Bound states of a tree with four attractive vertices and two leads

The wires are AC, AD, EF, EH, FI, IL, MN of length 1; AB, CE, EG, HJ, IK, JM of length 2. Half-infinite leads start at C and M. A continuous ψ has the energy ∫ψ′² + Σαψ(vertex)², with α = −2 at C, D and E; α = −1 at H; α = 0 at B, G, I, K and L; α = 1 at A, F, J, M and N. Count the levels λ = −κ² below the continuum, and bound them.

Bounds on λ and κ are rounded outwards (lower ones down, upper ones up), and for the supersolution κ coth κℓ is rounded down and κ/sinh κℓ up. Percentages and factors come from the printed bounds, and are rounded up.

For given vertex values, named after the vertices, the least energy is approached with ψ linear on the wires and nearly constant on the leads:

7A²/2 + B²/2 − C²/2 − D² + E² + 3F² + G²/2 + H²/2 + 5I²/2 + 2J² + K²/2 + L² + 5M²/2 + 2N² − AB − 2AC − 2AD − CE − 2EF − EG − 2EH − 2FI − HJ − IK − 2IL − JM − 2MN
= (1/2)(B − A)² − (D + A)² + 4(A − C/4)² − (3/4)(C + 2E/3)² + (1/2)(G − E)² + (1/2)(K − I)² + (L − I)² + (I − F)² + 2(F − E/2)² + (1/3)(E − 3H)² − (5/2)(H + J/5)² + (21/10)(J − 5M/21)² + (50/21)(M − 21N/50)² + (79/50)N².

With three negative squares, there are exactly three negative levels.

Cutting every wire at its midpoint lowers all levels, and forcing ψ = 0 at a vertex's neighbours raises the lowest. Either way, each attractive vertex is left at the centre of a star, whose κ solves one equation.

vertex | cut star | pinned star
C | κ[1 + tanh(κ/2) + tanh(κ)] = 2, κ ≤ 0.926 | κ[1 + coth(κ) + coth(2κ)] = 2, κ ≥ 0.368
D | κ[tanh(κ/2)] = 2, κ ≤ 2.4 | κ[coth(κ)] = 2, κ ≥ 1.91
E | κ[2 tanh(κ/2) + 2 tanh(κ)] = 2, κ ≤ 0.888 | unbound: Σ1/ℓ = 3 ≥ 2
H | κ[tanh(κ/2) + tanh(κ)] = 1, κ ≤ 0.888 | unbound: Σ1/ℓ = 3/2 ≥ 1

So −5.76 ≤ λ₁ ≤ −3.64.

For given vertex values, the least energy plus κ²∫ψ² is a quadratic form. Its matrix Q has the diagonal α + κ×(leads) + Σκ coth κℓ and the off-diagonals −κ/sinh κℓ. At κ = 1.97, (κ coth κℓ, κ/sinh κℓ) is (2.048, 0.561) for ℓ = 1; (1.971, 0.077) for ℓ = 2. Rounded down and applied to (2, 1, 1, 24, 1, 1, 1, 1, 1, 1, 1, 1, 1, 1), Q gives

A: 7.067×2 − 0.077×1 − 0.561×(1 + 24) = 0.032
B: 1.971×1 − 0.077×2 = 1.817
C: 3.989×1 − 0.561×2 − 0.077×1 = 2.79
D: 0.048×24 − 0.561×2 = 0.03
E: 6.038×1 − 0.077×(1 + 1) − 0.561×(1 + 1) = 4.762
F: 5.096×1 − 0.561×(1 + 1) = 3.974
G: 1.971×1 − 0.077×1 = 1.894
H: 3.019×1 − 0.561×1 − 0.077×1 = 2.381
I: 6.067×1 − 0.561×(1 + 1) − 0.077×1 = 4.868
J: 4.942×1 − 0.077×(1 + 1) = 4.788
K: 1.971×1 − 0.077×1 = 1.894
L: 2.048×1 − 0.561×1 = 1.487
M: 6.989×1 − 0.077×1 − 0.561×1 = 6.351
N: 3.048×1 − 0.561×1 = 2.487

Such a positive vector with no negative row (a supersolution) makes Q positive semidefinite, so λ₁ ≥ −3.8809. In general Q has one negative pivot for each level below −κ². Take the pivots from A to N.

At κ = 1.967 they are 7.06, 1.97, 3.94, 0.00036, 6.02, 5.04, 1.97, 2.96, 6.00, 4.94, 1.97, 1.99, 6.98, 3.00, and at 1.966 the negative one is D's −0.00059, so −3.8691 ≤ λ₁ ≤ −3.8651.
At κ = 0.672 they are 4.06, 0.735, 0.366, −1.21, 1.49, 2.71, 0.655, 0.090, 2.13, 0.528, 0.648, 0.262, 2.81, 1.84, and at 0.671 the negative ones are D's −1.2 and L's −0.24, so −0.4516 ≤ λ₂ ≤ −0.4502.
At κ = 0.392 they are 3.70, 0.543, −0.242, −0.901, 2.45, 2.71, 0.503, 0.123, 2.12, 0.364, 0.456, 0.181, 1.28, 1.31, and at 0.391 the negative ones are C's −0.24, D's −0.90 and L's −0.0081, so −0.15367 ≤ λ₃ ≤ −0.15288.

Against those upper bounds, κ² of the deepest cut stars overstates the binding energies by at most 50%, 91% and a factor of 5.2, and the supersolution, with κ set just above the numerical ground state's, overstates the first by at most 0.41%.

With R the inverse of the zero-energy form's matrix, changing one α by −1/Rᵥᵥ makes that form singular, and a level passes through zero.

vertex | α | Rᵥᵥ | the count becomes
A | 1 | 49/316 | 4 for α < −267/49 ≈ −5.45
B | 0 | 681/316 | 4 for α < −316/681 ≈ −0.464
C | −2 | −120/79 | 2 for α ≥ −161/120 ≈ −1.34
D | −2 | −267/316 | 2 for α ≥ −218/267 ≈ −0.816
E | −2 | −33/79 | 2 for α ≥ 13/33 ≈ 0.394
F | 1 | 125/316 | 4 for α < −191/125 ≈ −1.53
G | 0 | 125/79 | 4 for α < −79/125 ≈ −0.632
H | −1 | −30/79 | 2 for α ≥ 49/30 ≈ 1.63
I | 0 | 441/316 | 4 for α < −316/441 ≈ −0.717
J | 1 | 40/79 | 4 for α < −39/40 ≈ −0.975
K | 0 | 3.39557 | 4 for α < about −0.295
L | 0 | 757/316 | 4 for α < −316/757 ≈ −0.417
M | 1 | 42/79 | 4 for α < −37/42 ≈ −0.881
N | 1 | 50/79 | 4 for α < −29/50 ≈ −0.580